Shifting the density of five strictly correlated atoms on 11 sites of a simple cubic lattice

A finite lattice model has five atoms, at most one per site. The sites are A (1,0,0), B (2,0,0), C (3,0,0), D (0,1,0), E (6,0,0), F (6,1,0), G (6,0,1), H (7,0,1), J (6,1,1), K (7,1,1), L (7,1,2). The soft-core pair energy 100/(1 + r⁶/8) is rounded to w = 89, 50, 23, 11, 6, 4, 1, 1, 1, 0, 0, 0, 0, 0, 0, 0, 0, 0, 0, 0, 0, 0, 0, 0 at squared distances r² = 1, 2, 3, 4, 5, 6, 9, 10, 11, 16, 17, 18, 21, 25, 26, 27, 30, 36, 37, 38, 41, 50, 51, 53. For 0 ≤ x ≤ 0.8 the mean occupations are ρ = A 0.4, B x, C 0.3, D 0.9 − x, E 0.6, F 0.9 − x, G 0.6, H 0.3, J 0.8 − x, K 0.1 + x, L 0.1 + x. A plan is a mixture of configurations (lists of occupied sites) with these means, and V(x) is the least mean repulsion of any plan.

The pair energies are
   B  C  D E  F  G  H  J  K  L
A 89 11 50 0  0  0  0  0  0  0
B    89  6 0  0  0  0  0  0  0
C        1 1  1  1  0  1  0  0
D          0  0  0  0  0  0  0
E            89 89 50 50 23  4
F               50 23 89 50  6
G                  89 89 50 23
H                     50 89 50
J                        89 50
K                           89

Lower bounds. For a potential u on the sites, let c be the least of repulsion minus summed u over the 462 configurations. Averaging over a plan gives V(x) ≥ c + Σ u_i ρ_i(x), a line of slope u_B + u_K + u_L − u_D − u_F − u_J. Each u below is optimal at the stated x, and a configuration that attains c is in brackets.
1. At x = 0, u = (46, 2, 0, 46, 198, 198, 198, 119, 210, 131, 41) has c = 278 − 698 = −420 (ADEFJ) and Σuρ = 696.5 − 280x, so V ≥ 276.5 − 280x.
2. At x = 0.8, u = (83, 161, 84, 0, 110, 100, 156, 183, 159, 210, 137) has c = 251 − 747 = −496 (ABEHK) and Σuρ = 524.8 + 249x, so V ≥ 28.8 + 249x.
3. Lines 1 and 2 cross at x ≈ 0.47, where u = (10, 10, 7, 0, 138, 126, 157, 156, 157, 181, 110) has c = 175 − 493 = −318 (ACEGK) and Σuρ = 498 + 18x, so V ≥ 180 + 18x.
4. Lines 1 and 3 cross at x ≈ 0.32, where u = (10, 10, 7, 0, 176, 178, 208, 156, 222, 168, 97) has c = 163 − 571 = −408 (ACEHJ) and Σuρ = 647.6 − 125x, so V ≥ 239.6 − 125x.
5. Lines 2 and 3 cross at x ≈ 0.65, where u = (83, 83, 6, 0, 110, 98, 156, 156, 156, 181, 110) has c = 251 − 613 = −362 (ABEGK) and Σuρ = 483.5 + 120x, so V ≥ 121.5 + 120x.
6. Lines 1 and 4 cross at x ≈ 0.24, where u = (47, 3, 0, 47, 186, 198, 208, 142, 232, 154, 76) has c = 200 − 654 = −454 (ADEHJ) and Σuρ = 726.9 − 244x, so V ≥ 272.9 − 244x.
7. Lines 3 and 4 cross at x ≈ 0.42, where u = (10, 10, 7, 0, 176, 164, 195, 156, 195, 181, 110) has c = 175 − 569 = −394 (ACEGK) and Σuρ = 608.2 − 58x, so V ≥ 214.2 − 58x.
8. Lines 3 and 5 cross at x ≈ 0.57, where u = (10, 10, 7, 0, 111, 98, 157, 156, 157, 180, 110) has c = 175 − 465 = −290 (ACEGK) and Σuρ = 456.5 + 45x, so V ≥ 166.5 + 45x.
9. Lines 2 and 5 cross at x ≈ 0.72, where u = (83, 161, 84, 0, 110, 100, 156, 159, 159, 186, 113) has c = 251 − 699 = −448 (ABEHK) and Σuρ = 512.8 + 201x, so V ≥ 64.8 + 201x.
10. Lines 4 and 6 cross at x ≈ 0.28, where u = (47, 3, 0, 47, 186, 198, 208, 166, 232, 178, 100) has c = 200 − 678 = −478 (ADEHJ) and Σuρ = 738.9 − 196x, so V ≥ 260.9 − 196x.
11. Lines 4 and 7 cross at x ≈ 0.38, where u = (10, 10, 7, 0, 176, 164, 208, 156, 208, 168, 97) has c = 175 − 569 = −394 (ACEGK) and Σuρ = 623.8 − 97x, so V ≥ 229.8 − 97x.

Upper bounds. At both ends, and wherever the highest line changes, a plan attains it:
x = 0: 0.3 ADFGJ + 0.3 DEFHJ + 0.1 AEFGL + 0.1 CDEFJ + 0.1 CDEGJ + 0.1 CDFGK costs 0.3·278 + 0.3·351 + 0.1·261 + 0.1·232 + 0.1·232 + 0.1·153 = 276.5.
Lines 1 and 6, x = 3.6/36 = 0.1: 0.2 ADFGJ + 0.2 AEFGL + 0.2 DEFHJ + 0.1 BDFGJ + 0.1 CDEHJ + 0.1 CDEJK + 0.1 CDFGK costs 0.2·278 + 0.2·261 + 0.2·351 + 0.1·234 + 0.1·153 + 0.1·165 + 0.1·153 = 248.5.
Lines 6 and 10, x = 12/48 = 0.25: 0.2 AEFGL + 0.2 BDEHJ + 0.2 CDFGK + 0.15 AFGJL + 0.1 CDEJK + 0.05 ADEHJ + 0.05 BDFGK + 0.05 DEFHJ costs 0.2·261 + 0.2·156 + 0.2·153 + 0.15·307 + 0.1·165 + 0.05·200 + 0.05·156 + 0.05·351 = 211.9.
Lines 10 and 4, x = 21.3/71 = 0.3: 0.2 AEFGL + 0.2 BDEHJ + 0.2 CDEJK + 0.1 AFGHL + 0.1 AFGJL + 0.1 BDFGK + 0.1 CDFGK costs 0.2·261 + 0.2·156 + 0.2·165 + 0.1·241 + 0.1·307 + 0.1·156 + 0.1·153 = 202.1.
Lines 4 and 11, x = 9.8/28 = 0.35: 0.25 CDEJK + 0.15 AEFGL + 0.15 AFGHL + 0.15 BDFGK + 0.1 BDEHJ + 0.05 ACEJK + 0.05 AEGJL + 0.05 BDFGL + 0.05 BFGHL costs 0.25·165 + 0.15·261 + 0.15·241 + 0.15·156 + 0.1·156 + 0.05·175 + 0.05·305 + 0.05·85 + 0.05·241 = 195.85.
Lines 11 and 7, x = 15.6/39 = 0.4: 0.2 AFGHL + 0.2 CDEJK + 0.1 ACEJK + 0.1 AEFGL + 0.1 BDEGK + 0.1 BDEJK + 0.1 BDFGL + 0.1 BFGHL costs 0.2·241 + 0.2·165 + 0.1·175 + 0.1·261 + 0.1·168 + 0.1·168 + 0.1·85 + 0.1·241 = 191.
Lines 7 and 3, x = 34.2/76 = 0.45: 0.25 AFGHL + 0.15 ACEJK + 0.15 BDFGL + 0.15 CDEJK + 0.1 BDEGK + 0.1 BEGKL + 0.05 BDEJK + 0.05 BEFHL costs 0.25·241 + 0.15·175 + 0.15·85 + 0.15·165 + 0.1·168 + 0.1·278 + 0.05·168 + 0.05·222 = 188.1.
Lines 3 and 8, x = 13.5/27 = 0.5: 0.2 ACEJK + 0.2 AFGHL + 0.1 BDEGK + 0.1 BDEJK + 0.1 BDFGL + 0.1 BEGKL + 0.1 BFGHL + 0.1 CDEKL costs 0.2·175 + 0.2·241 + 0.1·168 + 0.1·168 + 0.1·85 + 0.1·278 + 0.1·241 + 0.1·118 = 189.
Lines 8 and 5, x = 45/75 = 0.6: 0.2 ACEKL + 0.2 BDEJK + 0.2 BFGHL + 0.1 ACGKL + 0.1 AFGHL + 0.1 BDEGK + 0.1 BEGKL costs 0.2·128 + 0.2·168 + 0.2·241 + 0.1·174 + 0.1·241 + 0.1·168 + 0.1·278 = 193.5.
Lines 5 and 9, x = 56.7/81 = 0.7: 0.2 ACEKL + 0.2 BEGKL + 0.2 BFGHL + 0.1 ABGKL + 0.1 ACGKL + 0.1 BDEHK + 0.1 BDEJK costs 0.2·128 + 0.2·278 + 0.2·241 + 0.1·251 + 0.1·174 + 0.1·168 + 0.1·168 = 205.5.
Lines 9 and 2, x = 36/48 = 0.75: 0.2 ACEKL + 0.2 BEGKL + 0.15 ABGKL + 0.15 BDEHK + 0.1 BFGHL + 0.05 ACGKL + 0.05 BCGKL + 0.05 BEHJL + 0.05 BFGKL costs 0.2·128 + 0.2·278 + 0.15·251 + 0.15·168 + 0.1·241 + 0.05·174 + 0.05·252 + 0.05·254 + 0.05·268 = 215.55.
x = 0.8: 0.2 ABGKL + 0.2 ACEKL + 0.2 BEGKL + 0.1 BCGKL + 0.1 BDEHK + 0.1 BEHKL + 0.1 BFGHL costs 0.2·251 + 0.2·128 + 0.2·278 + 0.1·252 + 0.1·168 + 0.1·305 + 0.1·241 = 228.
Mixing neighbouring plans attains it in between, so V is exact throughout. Its greatest sag below its end-to-end chord is 61.25, and relative to that the largest gap was 70% with 2 lines, 22% with 3, 13% with 4, 8.1% with 5, 4.1% with 6, 3.2% with 7, 2.5% with 8, 2.3% with 9 and 1.3% with 10.

At a kink two potentials are optimal, so their difference stops a combination of counts n from fluctuating:
x | slope | in every optimal plan
0.1 | −280 → −244 | 34n(L) + 22n(HK) + 21n(J) + 9n(G) − n(CF) − 13n(E) = 29, and also n(CFJL) = 2
0.25 | −244 → −196 | n(HKL) = 1
0.3 | −196 → −125 | 17n(BC) + 10n(G) + 7n(L) − 10n(F) − 27n(A) − 37n(D) = −20, and also n(AD) = 1
0.35 | −125 → −97 | n(FJ) = 1
0.4 | −97 → −58 | n(KL) − n(GJ) = 0
0.45 | −58 → 18 | n(EFGJ) = 2
0.5 | 18 → 45 | 28n(F) + 27n(E) + n(K) = 28, and also n(EF) = 1
0.6 | 45 → 120 | 74n(AB) + 2n(K) + n(DFHL) = 77, and also n(AB) = 1
0.7 | 120 → 201 | 78n(BC) + 5n(K) + 3n(HJL) + 2n(F) = 86, and also n(BC) = 1
0.75 | 201 → 249 | n(HKL) = 2
For any bias b between 120 and 201, V(x) − bx is least at x = 0.7.